Ground-state bootstrap of a soft mode with two components

On the whole of ℝ², with ħ = 1, H = ½(p_x² + p_y²) + V and
  V = 0.5(x² + y²) − 0.1(x² + y²)² + 3x²y² + 0.5(x² + y²)³ − 0.5(x³ − 3xy²).
Bound the ground energy E₀ on both sides.

Bounds, including derived ones, are rounded outwards (lower ones down, upper ones up). Widths, growth factors and percentages come from the printed numbers, and keep two significant digits.

Expanded, V = 0.5x⁶ + 1.5x⁴y² + 1.5x²y⁴ + 0.5y⁶ − 0.1x⁴ + 2.8x²y² − 0.1y⁴ − 0.5x³ + 1.5xy² + 0.5x² + 0.5y². The ground state is invariant under y → −y. The partial derivatives of V are
  V_x = 3x⁵ + 6x³y² + 3xy⁴ − 0.4x³ + 5.6xy² − 1.5x² + 1.5y² + x
  V_y = 3x⁴y + 6x²y³ + 3y⁵ + 5.6x²y − 0.4y³ + 3xy + y
Stationarity, ⟨[H, O]⟩ = 0, gives
  O = xp_x: ⟨p_x²⟩ = 3⟨x⁶⟩ + 6⟨x⁴y²⟩ + 3⟨x²y⁴⟩ − 0.4⟨x⁴⟩ + 5.6⟨x²y²⟩ − 1.5⟨x³⟩ + 1.5⟨xy²⟩ + ⟨x²⟩
  O = yp_y: ⟨p_y²⟩ = 3⟨x⁴y²⟩ + 6⟨x²y⁴⟩ + 3⟨y⁶⟩ + 5.6⟨x²y²⟩ − 0.4⟨y⁴⟩ + 3⟨xy²⟩ + ⟨y²⟩
  O = p_x: 3⟨x⁵⟩ + 6⟨x³y²⟩ + 3⟨xy⁴⟩ − 0.4⟨x³⟩ + 5.6⟨xy²⟩ − 1.5⟨x²⟩ + 1.5⟨y²⟩ + ⟨x⟩ = 0
So E₀ = ⟨ε⟩, with ε = 2x⁶ + 6x⁴y² + 6x²y⁴ + 2y⁶ − 0.3x⁴ + 8.4x²y² − 0.3y⁴ − 1.25x³ + 3.75xy² + x² + y².

Every state has ⟨O†O⟩ ≥ 0, and the ground state also has ⟨O†[H, O]⟩ ≥ 0, as O cannot lower its energy. For O = ∂_x + W, with a polynomial W, these are ⟨P⟩ ≥ 0 and ⟨N⟩ ≥ 0, where
  P = xV_x + W² − W_x, N = ½V_xx − 2WV_x + 0.5|∇W|², and likewise in the other variables.

From below:
  O = ∂_x + 1.6x − 0.3x² + 0.2y² + 0.4x³ + 1.1xy²: P₁ = 3.16x⁶ + 6.88x⁴y² + 4.21x²y⁴ − 0.24x⁵ − 0.5x³y² + 0.44xy⁴ + 0.97x⁴ + 9x²y² + 0.04y⁴ − 2.46x³ + 2.14xy² + 2.36x² − 1.1y² + 0.6x − 1.6
  O = ∂_y + 1.6y + 0.5xy + 1.1x²y + 0.4y³: P₂ = 4.21x⁴y² + 6.88x²y⁴ + 3.16y⁶ + 1.1x³y² + 0.4xy⁴ + 9.37x²y² + 0.88y⁴ + 4.6xy² − 1.1x² + 2.36y² − 0.5x − 1.6
  ε − 0.489P₁ − 0.504P₂ + 0.009V_x = 0.45476x⁶ + 0.51384x⁴y² + 0.47379x²y⁴ + 0.40736y⁶ + 0.14436x⁵ − 0.2559x³y² − 0.38976xy⁴ − 0.77433x⁴ − 0.72348x²y² − 0.76308y⁴ − 0.05066x³ + 0.43554xy² + 0.38686x² + 0.36196y² − 0.0324x + 1.5888
This equals 1.578 + Σ vᵀGv, where the positive pivots of G's Gaussian elimination show that it is a sum of squares:
  v = (xy², x³, y², x², x, 1), G = [0.17179, 0.211205, −0.03848, −0.00507, −0.2353, 0.01543; 0.211205, 0.45476, −0.05749, 0.07218, −0.4082, 0.01445; −0.03848, −0.05749, 0.01952, −0.004065, 0.05334, −0.00992; −0.00507, 0.07218, −0.004065, 0.04207, −0.03978, −0.006463; −0.2353, −0.4082, 0.05334, −0.03978, 0.399786, −0.0162; 0.01543, 0.01445, −0.00992, −0.006463, −0.0162, 0.0108], pivots ≈ 0.17, 0.20, 0.010, 0.010, 0.0020, 0.0019
  v = (y³, x²y, xy, y), G = [0.40736, 0.151, −0.1564, −0.3913; 0.151, 0.09143, −0.06539, −0.156; −0.1564, −0.06539, 0.06725, 0.149; −0.3913, −0.156, 0.149, 0.3818], pivots ≈ 0.41, 0.035, 0.0057, 3.4×10⁻⁴
Hence E₀ ≥ 1.578.

From above:
  O = ∂_x + 3.6x + 0.2y² + 0.1xy²: N₃ = −0.6x⁶y² − 1.2x⁴y⁴ − 0.6x²y⁶ − 1.2x⁵y² − 2.4x³y⁴ − 1.2xy⁶ − 21.6x⁶ − 43.12x⁴y² − 22.72x²y⁴ + 0.46x³y² − 2.54xy⁴ + 10.38x⁴ − 30.9x²y² + 0.905y⁴ + 10.8x³ − 11.12xy² − 7.8x² + 3.24y² − 1.5x + 6.98
  O = ∂_y + 3.8y − 0.2xy − 0.1x²y: N₄ = 0.6x⁶y² + 1.2x⁴y⁴ + 0.6x²y⁶ + 1.2x⁵y² + 2.4x³y⁴ + 1.2xy⁶ − 21.68x⁴y² − 45.68x²y⁴ − 22.8y⁶ + 2.84x³y² − 0.16xy⁴ + 1.505x⁴ − 32.14x²y² + 10.54y⁴ + 0.02x³ − 22.36xy² + 2.44x² − 8.18y² + 0.74x + 7.72
  −ε − 0.13N₃ − 0.13N₄ + 0.03V_x = 0.808x⁶ + 2.424x⁴y² + 2.892x²y⁴ + 0.964y⁶ + 0.09x⁵ − 0.249x³y² + 0.441xy⁴ − 1.24505x⁴ − 0.2048x²y² − 1.18785y⁴ − 0.1686x³ + 0.7704xy² − 0.3482x² − 0.3128y² + 0.1288x − 1.911
This equals −2.82 + Σ vᵀGv:
  v = (xy², x³, y², x², x, 1), G = [2.392, 0.412, 0.2205, −0.06, −0.3, 0.26; 0.412, 0.808, −0.0645, 0.045, −0.95, −0.06; 0.2205, −0.0645, 0.81215, 0.6576, 0.1252, −0.7064; −0.06, 0.045, 0.6576, 0.65495, −0.0243, −0.75; −0.3, −0.95, 0.1252, −0.0243, 1.1518, 0.0644; 0.26, −0.06, −0.7064, −0.75, 0.0644, 0.909], pivots ≈ 2.4, 0.74, 0.78, 0.071, 0.016, 0.022
  v = (y³, x²y, y), G = [0.964, 0.25, −1; 0.25, 1.6, −0.46; −1, −0.46, 1.1], pivots ≈ 0.96, 1.5, 0.036
Hence E₀ ≤ 2.82.

Give weight 1 to x and y and weight 3 to each momentum. Both conditions, for all O up to a total weight, and stationarity, for products of two such O, form a semidefinite program in the moments. Its least and greatest ⟨H⟩ bound E₀, and its duals are checked exactly. The width between the bounds is relative to the zero-point energy, E₀ − min V ≈ 1.66.

constraints | free moments | lower | upper | width | seconds
⟨V⟩ with position moments only | 15 | −0.0001 | none | — | 0.02
weight 3, without ⟨O†[H, O]⟩ ≥ 0 | 14 | 1.599 | none | — | 0.02
weight 3 (12 operators) | 19 | 1.599 | 2.26 | 0.40 | 0.04
weight 4 (21 operators) | 34 | 1.641 | 1.680 | 0.023 | 0.09
weight 5 (33 operators) | 52 | 1.66107 | 1.6636 | 0.0015 | 0.2
weight 6 (51 operators) | 70 | 1.662025 | 1.662119 | 5.7×10⁻⁵ | 0.8
weight 7 (75 operators) | 97 | 1.66205426 | 1.66205445 | 1.1×10⁻⁷ | 2

Trial states give E₀ ≤ 1.693 (Hartree product) and E₀ ≤ 1.66205432 (44 oscillator states a variable). The bootstrap's upper bound passes the first at weight 4.

With constraints left out at weight 5, each bound's distance from the opposite end of the best interval, [1.66205426, 1.66205432], grows by the factor in brackets:

restriction | lower | upper
⟨O†O⟩ only without momenta | 1.10 (×570) | 1.84 (×120)
⟨O†[H, O]⟩ ≥ 0 only to weight 4, stationarity kept | 1.6610 (×1.1) | 1.673 (×7.1)
⟨O†O⟩ only to weight 4 | 1.644 (×18) | 1.679 (×11)
no O of weight 5 acts on x | 1.650 (×12) | 1.678 (×10)
no O of weight 5 acts on y | 1.650 (×12) | 1.674 (×7.7)

The same constraints bound other means. The further columns are uncertified.

mean of | certified at weight 5 | a loose optimum at weight 3, without ⟨O†[H, O]⟩ ≥ 0 | Hartree product state
x | [0.0057, 0.0082] | 0.020 | −0.0070
x² | [0.2335, 0.2348] | 0.25 | 0.22
y² | [0.2326, 0.2338] | 0.24 | 0.22
x²y² | [0.04639, 0.04691] | 0.049 | 0.051
x⁴ | [0.1518, 0.1534] | 0.18 | 0.14
p_x² | [1.1070, 1.1101] | 1.06 | 1.13

The variance of y is at least 0.232, so the dipole sum rule makes its polarizability at least 4 × 0.232² ≥ 0.215. A Gaussian with variances 0.22 and 0.22 gives E₀ ≤ 1.7184, above the best upper bound by 3.4% of the zero-point energy. The harmonic approximation min V + ½Σω, with min V ≈ 0 and ω ≈ 1, 1, gives 1, which is provably too low.